Delsarte–Yudin bounds for 63 particles on the sphere S⁴ with the Riesz repulsion 1/r⁶

N = 63 classical particles lie on the unit sphere in ℝ⁵, and r is the chord between two. The energy E sums 1/r⁶ over all 1953 pairs, and E₀ is its minimum.

Bounds are rounded outwards (lower ones down, upper ones up). Gaps come from the printed bounds, and shares of the gap are rounded so that they add up.

With t = x·y = 1 − r²/2, a pair has f(t) = 1/(2 − 2t)³. The zonal polynomials of S⁴ are P₁ = t, P₂ = (5t² − 1)/4, P₃ = (7t³ − 3t)/4, P₄ = (21t⁴ − 14t² + 1)/8, P₅ = (33t⁵ − 30t³ + 5t)/8, P₆ = (429t⁶ − 495t⁴ + 135t² − 5)/64, … By the addition theorem, each structure factor S_k = 1 + (2/63) Σ_pairs P_k(t) is a sum of squares. For h = Σ c_k P_k,
E = 1984.5 c₀ − 31.5 h(1) + Σ_pairs (f − h) + 31.5 Σ_(k≥1) c_k S_k,
so E₀ ≥ 1984.5 c₀ − 31.5 h(1) if h ≤ f and c₁, c₂, … ≥ 0.

Where should h touch f? The uniform moments are ⟨t^j⟩ = 0, 1/5, 0, 3/35, 0, 1/21, 0, … If S₁ to S_m vanished, a particle's 62 partners would have Σ t^j = 63⟨t^j⟩ − 1 = −1, 58/5, −1, 22/5, −1, 2, −1, … up to j = m. Rule m, the Gauss or Radau quadrature for these sums, puts w partners at each root t of a polynomial. As f's derivatives are nonnegative, its Hermite interpolant there is an h ≤ f. Each has c_k ≥ 0, and proves E₀ ≥ 31.5 Σ w f. The last column is the rule's own 1 + Σ w P_(m+1)(t), which no real configuration can make negative. All entries are calculated from the unrounded t and w.
m | polynomial | t (w) | f(t) | lower bound | S_(m+1)
1 | 62t + 1 | −0.016 (62) | 0.1191 | 232 | −14
2 | (t + 1)(305t − 53) | −1 (10.03), 0.174 (51.97) | 0.01563, 0.2216 | 367 | −15
3 | 285t² + 20t − 53 | −0.468 (29.64), 0.398 (32.36) | 0.03953, 0.5717 | 619 | −5.7
4 | (t + 1)(371t² − 66t − 53) | −1 (2.82), −0.299 (34.02), 0.477 (25.16) | 0.01563, 0.05698, 0.8750 | 755 | −5.3
5 | 301t³ + 70t² − 109t − 10 | −0.688 (12.26), −0.089 (31.04), 0.545 (18.71) | 0.02597, 0.09689, 1.323 | 884.3 | −1.4
6 | (t + 1)(99t³ + 7t² − 33t − 1) | −1 (0.78), −0.599 (15.04), −0.030 (28.88), 0.559 (17.3) | 0.01563, 0.03057, 0.1143, 1.453 | 910.4 | 1.1
At m = 7, 39t⁴ + 60t³ − 6t² − 20t − 1 has a root outside (−1, 1). Rule 6 has S₈ = 5.4, S₉ = −0.71, S₁₀ = −0.56, S₁₁ = 0.62, S₁₂ = 2.1.

For an explicit h of degree 5, round the nodes to −0.7, −0.7, −0.1, −0.1, 0.55, 0.55 (doubled where h is tangent). Calculated unrounded and shown to 4 decimals, f's divided differences are
order 0: 0.0254, 0.0254, 0.0939, 0.0939, 1.3717, 1.3717
order 1: 0.0449, 0.1141, 0.2561, 1.9659, 9.1449
order 2: 0.1154, 0.2367, 2.6304, 11.0447
order 3: 0.2022, 1.915, 12.9451
order 4: 1.3702, 8.8241
order 5: 5.9631
h = 0.0254 + 0.0449(t + 0.7) + 0.1154(t + 0.7)² + 0.2022(t + 0.7)²(t + 0.1) + 1.3702(t + 0.7)²(t + 0.1)² + 5.9631(t + 0.7)²(t + 0.1)²(t − 0.55)
= 0.114 + 0.1492t − 0.4029t² + 1.7982t³ + 7.6315t⁴ + 5.9631t⁵
= 0.6875 + 2.3396 P₁ + 3.7478 P₂ + 4.1253 P₃ + 2.9072 P₄ + 1.4456 P₅.
Here f − h = (t + 0.7)²(t + 0.1)²(t − 0.55)² f⁽⁶⁾(ξ)/720 ≥ 0, h(1) = 15.253 and E₀ ≥ 883.

Rule 6 violates S₉ ≥ 0. Linear programs go further, with h ≤ f proved in interval arithmetic.
degree | k > 6 held at S_k ≈ 0 | nearest shells t (w) with w ≥ 0.01, uncertified | lower bound | next S_k ≤ −0.002 (k ≤ 22) | seconds
9 | 9 | −0.587 (15.06), −0.026 (28.62), 0.559 (17.23) | 911.4 | S₁₀ = −1.3 | 0.04
10 | 9, 10 | −0.398 (8.08), −0.004 (26.35), 0.561 (16.97) | 914.7 | S₁₁ = −0.38 | 0.04
11 | 9, 10, 11 | −0.316 (7.94), 0.007 (24.82), 0.562 (16.88) | 915.6 | – | 0.04

The best of 1000 numerical descents has, numerically, 18 kinds of site, with t from −1 to 0.650. Its verified energy gives 915.6 ≤ E₀ ≤ 945.9. Relative to the upper bound, the gap is 75% at degree 1, 61% at 2, 35% at 3, 20% at 4, 6.5% at 5, 3.8% at 6, 3.6% at 9, 3.3% at 10 and 3.2% at 11.

Of the remaining gap of 30.3, Σ (f − h) supplies 61.0% (all shares are uncertified, and from unrounded values). Here the trial's pairs are assigned to the relaxed optimum's nearest shell in t:
r | partners, relaxed | partners, trial | share of gap
0.936 | 16.9 | 17.65 | 52.6%
1.409 | 24.8 | 24.32 | 6.4%
1.622 | 7.94 | 7.3 | 0.4%
1.811 | 11.6 | 12 | 1.3%
1.992 | 0.72 | 0.73 | 0.3%
The S_k supply 39.0%. Forbidding P_k at degree 11 adds the last column to the relative gap. A 0 means zero within the solvers' tolerance.
k | c_k | relaxed S_k | trial S_k | share of gap | loss
1 | 2.57 | 0 | 5.9×10⁻⁶ | under 0.1% | 90%
2 | 4.27 | 0 | 0.00048 | 0.2% | 68%
3 | 4.78 | 0 | 0.00041 | 0.2% | 51%
4 | 3.86 | 0 | 0.017 | 7.0% | 29%
5 | 2.17 | 0 | 0.019 | 4.2% | 15%
6 | 0.692 | 0 | 0.16 | 11.8% | 2.0%
7 | 0 | 1.5 | 1.9 | 0% | 0
8 | 0 | 4.3 | 3.1 | 0% | 0
9 | 0.166 | 0 | 0.41 | 7.1% | 0.22%
10 | 0.200 | 0 | 0.14 | 3.0% | 0.44%
11 | 0.0879 | 0 | 0.60 | 5.5% | 0.095%

No slack term can exceed the gap, so a ground state has every r ≥ 0.54 (by interval bounds on the last f − h; the trial's least is 0.836) and S₁ ≤ 30.3/(31.5c₁) ≤ 0.38, or |Σx| ≤ 4.9.